Free energy of the spin-½ Ising antiferromagnet in a tilted field on the dual bow-tie lattice at T = 2

The infinite dual bow-tie lattice has sites A, B and C in each cell (x,y). The bonds are A–B, A–B(1,0), A–C(0,−1), B–C, B–C(−1,0) and their translates, where a bare letter means cell 0. Each site has Pauli matrices X, Y, Z, and H is the sum of ZᵢZⱼ over bonds and −Xᵢ − 2 Zᵢ over sites. Bound f = −T ln tr e^(−H/T) per site.

Bounds are rounded outwards (lower ones down, upper ones up). Gaps and their scale Δ come from the printed numbers, and Δ is rounded up.

Cover the lattice with copies of a tile of N sites. The product of their Gibbs states gives Nf ≤ −T ln tr e^(−H_tile/T) + ⟨cut bonds⟩ (Gibbs–Bogoliubov). For a lower bound, put bonds related by H's symmetries in one class, and divide each coupling in the tile by the share of its class that the tiles keep. H is then the mean of that tiling's symmetric images, and as f is concave in H, Nf is at least the scaled tile's free energy.

The tile 1 = B, 2 = C, 3 = A(0,1) has these levels.
−5.573, −3.656, −√5, −2.139, 0.648, √5, 2.268, 8.452
With them unrounded, the trace is e^(2.786) + e^(1.83) + e^(1.12) + e^(1.07) + e^(−0.32) + … ≈ 29.80, and the cut bonds add 0.872, so f ≤ −1.9723. Scaling 1–2 by 4 makes the trace e^(3.7200) + e^(2.843) + e^(1.468) + e^(0.67) + e^(0.45) + … ≈ 66.74, so f ≥ −2.8006.

These are the bounds from the most compact tiles found, with times that leave out that search.
N | bonds kept | f ≥ | f ≤ | time
3 | 2 of 5 | −2.8006 | −1.9723 | 0.02 s
6 | 6 of 10 | −2.4392 | −2.1317 | 0.02 s
9 | 10 of 15 | −2.4225 | −2.1461 | 0.4 s

Now order the sites by y, then x, then letter. Give each a shield, a few earlier sites, and let h be its bonds to earlier sites plus its field. By strong subadditivity, f is at least the mean over sites of ⟨h⟩ − T[S(site and shield) − S(shield)]. Each term alone is at least −T ln λmax(R), where R is e^(−h/T) traced over the site.
A has the earlier neighbour C(0,−1), and R has eigenvalues 2.521, 5.066. Its shield then grows by C(−1,0), A(−1,0), C(1,−1).
B has the earlier neighbours A, C(−1,0), A(−1,0), and R has eigenvalues 2.521 (×4), 5.066 (×3), 12.88. Its shield then grows by C(1,−1).
C has the earlier neighbour B, and R has eigenvalues 2.521, 5.066. Its shield then grows by A, C(1,−1), C(−1,0).
So −(2/3) ln(5.066 × 12.88 × 5.066) gives f ≥ −3.87. The Markov entropy decomposition instead minimizes that mean over density matrices that agree wherever their images under H's symmetries overlap, with shields grown to k sites. Its gap to the best tiling's f ≤ −2.1461 is given relative to Δ = 0.898, the most that the best lower bound lets f lie below −T ln 2.
k | unknown averages | f ≥ | gap/Δ | time
1 | 110 | −2.4242 | 31% | 0.1 s
2 | 129 | −2.3403 | 22% | 0.1 s
3 | 276 | −2.2967 | 17% | 0.2 s
4 | 1102 | −2.2835 | 15% | 8 s

These are some uncertified averages in the density matrices that attain those bounds, with a dash where none of them holds the sites.
average | k = 1 | k = 2 | k = 4
⟨ZZ⟩ on A, B | −0.540 | −0.425 | −0.362
⟨ZZ⟩ on A, C(0,−1) | −0.156 | −0.188 | −0.133
⟨X⟩ on A | 0.311 | 0.348 | 0.363
⟨Z⟩ on A | 0.350 | 0.344 | 0.375
⟨X⟩ on B | 0.337 | 0.351 | 0.364
⟨Z⟩ on B | 0.002 | 0.062 | 0.057
⟨ZZ⟩ on A, C(−1,0) | 0.898 | 0.375 | 0.330
⟨ZZ⟩ on C(0,−1), C(−1,0) | – | −0.301 | −0.017
⟨ZZ⟩ on A, A(−1,0) | 0.898 | 0.880 | 0.326

With translations as the only lattice symmetry, k = 2 gives −2.3596. For comparison, the high-temperature series −T ln 2 − (10/3)T⁻¹ + (20/3)T⁻² − (122/9)T⁻³ is no bound. It is set beside the bounds on f here.
T | k = 2 ≥ | tiles ≤ | series
8 | −5.907 | −5.845 | −5.884
4 | −3.389 | −3.270 | −3.401
2 | −2.341 | −2.146 | −3.081
1 | −2.003 | −1.740 | −10.915
1/2 | −1.932 | −1.651 | −88.791